Choosing N-representability conditions beyond P, Q and G: 5 electrons in 6 orbitals of Mg₂⁻ at 7.80 Å

Mg₂⁻, with its nuclei 7.80 Å apart along z. We keep 5 electrons in 6 atom-centred combinations of ROHF/cc-pVDZ orbitals of the doublet, and freeze the other 20. They are 1 = s(Mg1), 2 = s(Mg2), 3 = px(Mg1), 4 = px(Mg2), 5 = pz(Mg1), 6 = pz(Mg2).

H = Σ h_pq E_pq + ½ Σ (pq|rs)(E_pq E_rs − δ_qr E_ps), where E_pq = a_p†a_q + b_p†b_q, and a and b annihilate up and down electrons. Our bounds are for this finite model, defined by these rounded integrals, with h_pq = h_qp, (pq|rs) = (qp|rs) = (rs|pq) and all others zero. All energies are in millihartree.
h11 = −661, h22 = −661, h33 = −495, h44 = −495, h55 = −522, h66 = −522, h15 = −22, h26 = 22, h34 = 19, h56 = 3
(11|11) = 269, (11|22) = 67, (11|33) = 226, (11|44) = 71, (11|55) = 250, (11|66) = 70, (22|22) = 269, (22|33) = 71, (22|44) = 226, (22|55) = 70, (22|66) = 250, (33|33) = 214, (33|44) = 74, (33|55) = 206, (33|66) = 73, (44|44) = 214, (44|55) = 73, (44|66) = 206, (55|55) = 255, (55|66) = 73, (66|66) = 255
(13|13) = 47, (14|14) = 1, (15|15) = 55, (23|23) = 1, (24|24) = 47, (26|26) = 55, (34|34) = 2, (35|35) = 13, (46|46) = 13
(11|15) = −1, (11|25) = −1, (11|26) = −9, (11|34) = −10, (11|56) = 1, (22|15) = 9, (22|16) = 1, (22|26) = 1, (22|34) = −10, (22|56) = 1, (33|15) = 1, (33|25) = −1, (33|26) = −9, (33|34) = −7, (33|56) = 1, (44|15) = 9, (44|16) = 1, (44|26) = −1, (44|34) = −7, (44|56) = 1, (55|15) = 3, (55|25) = −1, (55|26) = −10, (55|34) = −8, (55|56) = 1, (66|15) = 10, (66|16) = 1, (66|26) = −3, (66|34) = −8, (66|56) = 1
(13|14) = −4, (13|24) = 1, (13|35) = 1, (13|46) = −1, (15|16) = 1, (15|26) = −3, (15|56) = −1, (23|24) = −4, (24|35) = 1, (24|46) = −1, (25|26) = 1, (26|56) = 1, (35|45) = −1, (36|46) = −1

How cheaply can we bound the energy E of the lowest doublet to within 1? The variational 2-RDM (two-electron reduced density matrix) lower bound, or bootstrap, is a semidefinite program. Its unknowns are the one- and two-body moments (expectation values), and it minimizes ⟨H⟩ under conditions that the true state meets. The moments that it finds, the minimizer, need not be those of any state. They can be taken real, and averaged over spin rotations and the changes of orbitals' signs that leave H unchanged. For an open shell, averaging over rotations makes the program smaller but the bound weaker. We start with the sum rules ⟨N⟩ = 5, ⟨E_pq N⟩ = 5⟨E_pq⟩ and ⟨S²⟩ = ¾, and with ⟨O†O⟩ ≥ 0 for every O that removes two electrons (the P condition), adds two (Q) or moves one (G). At each step we try further conditions, going on to larger ones, up to a limit, if none gains much. We shortlist them by their results, and from that list keep the cheapest that meets the target, or else the cheapest that gains at least two thirds as much as the best.

For orbital 1, say, α1 = a1†a1, β1 = b1†b1, α1′ = 1 − α1, n1 = E11, m1 = 2 − n1, q1 = n1 − 1, S1 is its spin, and z1, s1 and d1 project on zero, single and double occupation. A configuration lists the number of electrons in each orbital. The upper bound comes from a trial state, here the lowest doublet eigenvector, at −1828.47. Its main configurations, with their weights rounded down, are 221000 45.6%, 220100 45.6%, 021020 1.7%, 200102 1.7%, 020120 1.4%, 201002 1.4%. Numbers are computed in floating point unless they are called proved. Proved bounds are rounded outwards. Unproved energies and gains can be off by 1 in their last digit, as we round them so that they add up. Working uses the printed numbers, an expectation value given without working uses the unrounded moments, and a 0 may be a small number rounded.

Step 1. P, Q and G give −1849.77, which leaves a gap of 21.30. We show a few of the moments, rounded, in units of 10⁻³. We mostly pick ones that differ a lot from the trial state's, or that a test below depends on.
moment | meaning | trial state | minimizer
n5 | electrons in pz(Mg1) | 67 | 215
n6 | electrons in pz(Mg2) | 67 | 215
z1 | s(Mg1) empty | 43 | 75
m1n5 | holes in s(Mg1) times electrons in pz(Mg1) | 132 | 217
q3n5 | excess electrons in px(Mg1) times electrons in pz(Mg1) | −30 | −183
S1·S3 | spin correlation of s(Mg1) and px(Mg1) | 0 | 25
E31² | a pair from s(Mg1) to px(Mg1) | −141 | −277
Against the trial state, the minimizer changes the terms of H that move no electrons by −14.4. Among the others, it saves most on moving a pair from s(Mg1) to px(Mg1) (−6.4), then a pair from s(Mg2) to px(Mg2) (−6.4).

To find the numbered tests, we scan thousands of simple inequalities at the minimizer, and pick a few that it breaks, favouring short ones with a large estimated gain.

(1) The spin of px(Mg1) can couple to s(Mg1) only while that holds one electron, and S1·S3 is −¾ in a singlet and ¼ in a triplet. So S1·S3 ≤ ¼ s1.
⟨¼ s1 − S1·S3⟩ = ¼(5) − 25 = −23.75, which is impossible. The trial state gives 0.3.

(2) X = m1 − q3 − n5, or 3 less the electrons in s(Mg1), px(Mg1) and pz(Mg1), takes integer values, so X² ≥ X.
⟨X⟩ = ⟨m1 − q3 − n5⟩ = 155 − (−560) − 215 = 500
⟨X²⟩ = ⟨1 + m1 + n5 + 2 z1 − s3 + 2 d5 − 2 m1q3 − 2 m1n5 + 2 q3n5⟩ = 1000 + 155 + 215 + 2(75) − 398 + 2(40) − 2(53) − 2(217) + 2(−183) = 296
⟨½X(X − 1)⟩ = ½(296) − ½(500) = −102, which is impossible. The trial state gives 0.1.

Erdahl's T1 condition is ⟨O†O + OO†⟩ ≥ 0 for any sum O of products of three annihilators. The three-body terms cancel. T2 is like T1, but for products of a creator followed by two annihilators. T2′ extends T2 by letting each of its two squares add its own single annihilators, on any of the same orbitals, to O. Braces limit O to some orbitals. Three sets in braces give the orbitals for each of O's three factors. Doublet or quartet limits O to that spin. We can ask that a few orbitals have a positive reduced density matrix, with only the electron numbers and spins that the other orbitals can complete. Its higher moments are new unknowns, shared with any other condition on those orbitals.
A condition's cost is its number of Lagrange multipliers: one for an equation or inequality, and r(r + 1)/2 for each spin block with r rows, which makes 2034 for P, Q and G. Its least eigenvalue is that of its matrix at the current minimizer, in the moments' units, with a row for each distinct product of operators. Its gain is the rise in the bound when we add it and solve again. A density matrix has a row for each allowed state. Higher moments are chosen to make the least eigenvalue as large as possible, even where kept conditions share them.
To search for good orbitals for a type of condition, we estimate the gains of many choices, solve with up to three of the most promising, and list the best. Other candidates may just take the orbitals of a numbered test. In all we solve with 12 conditions, and list 8.
condition | cost | least eigenvalue | gain
(1) alone | 1 | – | 1.30
T2 on {1}†{1}{3,5} | 13 | −30 | 1.82
density matrix of {1,3} | 15 | −12 | 1.69
T2′ on {1}†{1}{3,5} | 58 | −33 | 1.83
density matrix of {1,3,5} | 104 | −3.1 | 16.85
quartet T1 | 210 | −8.3 | 0.33
quartet T2 on {2,4,5,6} | 300 | −3.1 | 0.02
density matrices of {1,2,3}, {1,3,4} and {1,3,5} | 312 | −3.1 | 16.97
We keep the density matrix of {1,3,5}, and the gap falls to 4.45.

Step 2. The unit is now 10⁻⁴.
moment | meaning | trial state | minimizer
n6 | electrons in pz(Mg2) | 669 | 1329
S2·S4 | spin correlation of s(Mg2) and px(Mg2) | 0 | 186
S2·S6 | spin correlation of s(Mg2) and pz(Mg2) | −5 | 66
S3·S6 | spin correlation of px(Mg1) and pz(Mg2) | 0 | −318
E42² | a pair from s(Mg2) to px(Mg2) | −1407 | −2095

(3) While s(Mg2) holds one electron, the other orbitals have spin 0 or 1, to make ½ in all. Then S2·S = ½(S² + S2² − (S − S2)²) is ¾ or −¼. So S2·S ≤ ¾ s2.
⟨S2·S⟩ = ⟨¾ s2 + S1·S2 + S2·S3 + S2·S4 + S2·S5 + S2·S6⟩ = ¾(46) + (−8) + 44 + 186 + (−8) + 66 = 314.5
⟨¾ s2 − S2·S⟩ = ¾(46) − 314.5 = −280, which is impossible. The trial state gives 8.2.

(4) The spin of px(Mg2) can couple to s(Mg2) only while that holds one electron. So S2·S4 ≤ ¼ s2.
⟨¼ s2 − S2·S4⟩ = ¼(46) − 186 = −174.5, which is impossible. The trial state gives 3.1.

We solve with 12 conditions, and list 9.
condition | cost | least eigenvalue | gain
(3) alone | 1 | – | 0.72
(3) for every choice of orbitals | 6 | – | 0.98
density matrix of {2,4} | 15 | −87 | 1.04
(4) for every choice of orbitals | 30 | – | 1.36
T2′ on {2,6}†{2}{4} | 58 | −246 | 1.06
quartet T1 | 210 | −39 | 0.05
T2 on {2,3,4,5,6}†{2}{4,6} | 265 | −244 | 1.85
quartet T2 on {3,4,5,6} | 300 | −168 | 0.47
density matrices of {1,2,3}, {1,3,4} and {1,3,5} | 312 | −5.2 | 0.12
The last addition has cut the gain of the density matrices of {1,2,3}, {1,3,4} and {1,3,5} from 16.97 to 0.12. We keep (4) for every choice of orbitals, and the gap falls to 3.09.

Step 3.
moment | meaning | trial state | minimizer
m1m2 | holes in s(Mg1) times holes in s(Mg2) | 76 | 983
m1n6 | holes in s(Mg1) times electrons in pz(Mg2) | 64 | 869
m2n6 | holes in s(Mg2) times electrons in pz(Mg2) | 1323 | 1853
m2q4 | holes in s(Mg2) times excess electrons in px(Mg2) | −92 | 164
E42² | a pair from s(Mg2) to px(Mg2) | −1407 | −1950

(5) This tests the amplitude for moving a pair from px(Mg2) to pz(Mg2) with the T1 operators u = a2a6b6 and v = a2a4b4, writing (u,v) for ⟨u†v + vu†⟩.
(u,u) = ⟨α2α6β6 + α2′α6′β6′⟩ = ⟨α2′ − α2′α6 − α2′β6 + α6β6⟩ = 529 − 462 − 465 + 370 = −28, which is already impossible
(v,v) = ⟨α2α4β4 + α2′α4′β4′⟩ = ⟨α2′ − α2′α4 − α2′β4 + α4β4⟩ = 529 − 304 − 307 + 180 = 98
(u,v) = ⟨a6†b6†b4a4⟩ = 133
For O = 2u − v, (O,O) = 4(−28) + 98 − 4(133) = −546, which is impossible. The trial state gives 77.

We solve with 11 conditions, and list 7.
condition | cost | least eigenvalue | gain
T1 on {2}{4,6}{4,6} | 11 | −112 | 0.69
density matrix of {2,4,6} | 104 | −17 | 1.61
quartet T1 | 210 | −33 | 0.08
T2′ on {2,4}†{2}{4,5,6} | 231 | −63 | 0.38
T2 on {2,3,4}†{2,4}{2,6} | 276 | −91 | 0.49
quartet T2 on {2,3,4,6} | 300 | −100 | 0.30
density matrices of {2,3,4}, {2,3,6} and {2,4,6} | 312 | −17 | 1.76
We keep the density matrix of {2,4,6}, and the gap falls to 1.48.

Step 4.
moment | meaning | trial state | minimizer
z2 | s(Mg2) empty | 434 | 453
m1m2 | holes in s(Mg1) times holes in s(Mg2) | 76 | 987
m1n6 | holes in s(Mg1) times electrons in pz(Mg2) | 64 | 660
E31² | a pair from s(Mg1) to px(Mg1) | −1407 | −1483
E42E54 | electrons from s(Mg2) to px(Mg2) and from px(Mg2) to pz(Mg1) | −86 | −915
Against the trial state, the minimizer changes the terms of H that move no electrons by +1.23. Among the others, it saves most on moving a pair from s(Mg1) to px(Mg1) (−0.36), then a pair from s(Mg2) to px(Mg2) (−0.36), then an electron from s(Mg1) to pz(Mg2) (−0.33).

(6) This tests the amplitude for moving an electron from s(Mg2) to pz(Mg1) with the T2 operators u = b2†a2b4, v = b2†b4a5 and w = b5†a2b4.
(u,u) = ⟨α2β2′β4 + α2′β2β4′⟩ = ⟨α2′ − α2′β2′ − α2′β4 + β2′β4⟩ = 13
(v,v) = ⟨β2′β4α5 + β2β4′α5′⟩ = ⟨1 − β2′ − β4 − α5 + β2′β4 + β2′α5 + β4α5⟩ = 7096
(w,w) = ⟨α2β4β5′ + α2′β4′β5⟩ = ⟨β4 − α2′β4 + α2′β5 − β4β5⟩ = 2389
(u,v) = ⟨a5†a2 − a5†a2β2′ − a5†a2β4⟩ = 496
(u,w) = ⟨b5†b2α2′ − b5†b2β4⟩ = −168
(v,w) = ⟨a5†b5†b2a2⟩ = 105
For O = 20u − v + w, (O,O) = 400(13) + 7096 + 2389 − 40(496) + 40(−168) − 2(105) = −12085, which is impossible. The trial state gives 6555. Mixing in 12085/18640 ≈ 65% of the trial state would repair it, so alone it can close at most that much of the gap.

We solve with 34 conditions, and list 12. From a long list like this one we also drop some at random, but never the best of all.
condition | cost | least eigenvalue | gain
(6) alone | 1 | – | 0.09
quartet T2 on {2,4,5} | 45 | −42 | 0.04
quartet T1 on {1,2,4,5,6} | 55 | −26 | 0.04
density matrix of {2,4,5} | 104 | −13 | 0.13
T1 on {1,3,5,6} | 220 | −88 | 0.22
T2′ on {1,2,6}†{1}{3,4} | 274 | −155 | 0.10
T2 on {2,3,5}†{2,5}{4,5} | 276 | −134 | 0.12
quartet T2 on {1,3,4,6} | 300 | −109 | 0.12
T2′ on {2,4,5} | 606 | −145 | 0.10
T1 on {1,2,4,5,6} | 875 | −115 | 0.40
density matrices of {1,3,4,6} and {2,3,4,5} | 1692 | −7.4 | 0.84
T2 on {1,3,4,6}†{1,3,4}{1,4,6} | 1896 | −305 | 0.22
We keep the density matrices of {1,3,4,6} and {2,3,4,5}, and the gap falls to 0.64.

These four additions cost 1930, and meet the target. Leaving out each addition in turn would lose 1.36, 0.00, 1.36 and 0.84. So (4) for every choice of orbitals, the costliest that the target can spare, could now be dropped, which would save 30 and leave a gap of 0.64. For comparison, P, Q and G would leave 3.26 with all of T1 at a cost of 2695, or 11.73 with all of T2′ at a cost of 30201.

For the member of the multiplet with Sz = S, which S₊ annihilates, instead of the average over rotations, P, Q and G alone would cost 5772 and leave an energy gap of 14.87.

For the conditions that we kept, the Lagrange multipliers write H as a constant plus terms with nonnegative expectation values (a sum-of-squares certificate, too long to print). Rounding them and the trial state, checking in exact arithmetic and rounding the result outwards proves −1829.12 ≤ E ≤ −1828.47.
Evaluating the certificate in the trial state shows where the remaining gap is, rounded so as to add up: 0.09 in P, 0.03 in Q, 0.26 in G, 0.06 in the density matrix of {1,3,5}, 0.06 in the density matrix of {2,4,6} and 0.14 in the density matrices of {1,3,4,6} and {2,3,4,5}. The other condition has under 0.01.